Three electrons in a quartic double well, in one dimension

Three electrons (ħ = m = 1) move in the continuum on the whole line, in the potential v(x) = 0.25x⁴ − 2x² + 0.2x. They have the softened Coulomb repulsion w(r) = 2/√(r² + 1). E is the lowest doublet, and E′ the lowest quartet.

Bounds, including those on v, orbital energies and Onsager's cost, are rounded outwards (lower ones down, upper ones up). Tabulated gaps and the percentage recovered come from the printed numbers.

Cutting the line at ±5 with Neumann conditions can only lower E, and v ≥ 105.250 outside. With one, two or three electrons out there, their repulsion dropped and the rest bounded as below, the energy is at least −4.786 + 105.250 = 100.464, −3.029 + 2 × 105.250 = 207.471 or 3 × 105.250 = 315.750. So a lower bound for |x| < 5 holds on the whole line, up to 100.464.

Inside the cuts, orbitals 1 to 6 have energies of at least −3.029, −2.292, −0.666, −0.052, 1.149, 2.369. Dropping w gives E ≥ −2 × 3.029 − 2.292 = −8.350.

Onsager: w is positive definite, so the three electrons with countercharges 0.9, 0.9 and 1.1 at −2.25, −1.5 and 2 have energy ≥ 0, self-terms included. In place of their repulsion, v gains 0.9w(|x + 2.25|) + 0.9w(|x + 1.5|) + 1.1w(|x − 2|), at a cost of ½(3 + 0.9² + 0.9² + 1.1²)w(0) + 0.81w(0.75) + 0.99w(3.5) + 0.99w(4.25) ≤ 8.124. The new levels inside the cuts give E ≥ 2 × 0.681 + 0.720 − 8.124 = −6.042, recovering 82% of w's effect (about 2.82).

A preliminary trial state gives E ≤ −5.53. Bazley's inequality w ≥ P[P(w + c)⁻¹P]⁻¹P − c holds for any projection P and shift c > 0. If P keeps the orbital products with energy under the cutoff −5.53 + 3c, all others stay at or above −5.53, and a finite matrix gives the bound. Projected singly, the pairs in the orbitals (1,1,2), even or odd under exchange, would trade means for harmonic means:
pair | number | ⟨w⟩ | 1/⟨1/(w + 0.05)⟩ − 0.05
(1,1) even | 1 | 1.760 | 1.719
(1,2) odd | 1.5 | 0.539 − 0.0002 ≈ 0.539 | 0.525
(1,2) even | 0.5 | 0.539 + 0.0002 ≈ 0.539 | 0.525
First order is about −8.350 + 1.760 + 1.5 × 0.539 + 0.5 × 0.539 ≈ −5.512. The cutoff −5.38 keeps six doublets and gives −5.558. The best trial state's main configurations in the first eight orbitals have these uncertified weights.
orbitals | energy | in that matrix's lowest state | in the best trial state
(1,1,2) | −2 × 3.029 − 2.292 = −8.350 | 0.9964 | 0.9939
(1,1,4) | −2 × 3.029 − 0.052 = −6.110 | 0.0030 | 0.0029
(2,3,3) | −2.292 − 2 × 0.666 = −3.624 | left out | 0.0009
(1,1,3) | −2 × 3.029 − 0.666 = −6.724 | 0.0006 | 0.0007
(1,2,5) | −3.029 − 2.292 + 1.149 = −4.172 | left out | 0.0006
(1,2,6) | −3.029 − 2.292 + 2.369 = −2.952 | left out | 0.0004
all others | – | under 0.0005 | 0.0006

Rayleigh–Ritz with walls at ±5 gives upper bounds, and gaps are relative to w's effect, 2.82.
c | cutoff | Neumann states | lower | upper | gap | time
0.05 | −5.38 | 6 | −5.558 | −5.519 | 1.4% | 20 ms
0.7 | −3.43 | 19 | −5.540 | −5.526 | 0.50% | 30 ms
2 | 0.47 | 58 | −5.53156 | −5.53060 | 0.034% | 30 ms
5 | 9.47 | 235 | −5.530933 | −5.530888 | 0.0016% | 50 ms
10 | 24.47 | 796 | −5.530910 | −5.530898 | 0.00043% | 0.29 s
At the fixed cutoff 9.47, c = 0.25 gives −5.531043, c = 2.5 gives −5.530956, c = 5 gives −5.530933 and c = 5.5 gives only the omitted states' 9.47 − 3 × 5.5 = −7.03. Altogether −5.530910 ≤ E ≤ −5.530898. Even without w, the enclosures of the orbital energies would leave a gap of 1.0×10⁻⁵.

The same method encloses the other state.
state | bound without w (inside the cuts) | main orbitals and weight | lower | upper | minus E
lowest quartet | −5.987 | (1,2,3), 99% | −3.468018 | −3.468006 | [2.062880, 2.062904]

Other repulsions give:
w | E | E′ − E
0.2/√(r² + 1) | [−8.06521, −8.06519] | [2.33350, 2.33354]
0.5/√(r² + 1) | [−7.64056, −7.64054] | [2.28914, 2.28918]
1/√(r² + 1) | [−6.93484, −6.93482] | [2.21451, 2.21455]
3/√(r² + 1) | [−4.13703, −4.13700] | [1.90845, 1.90850]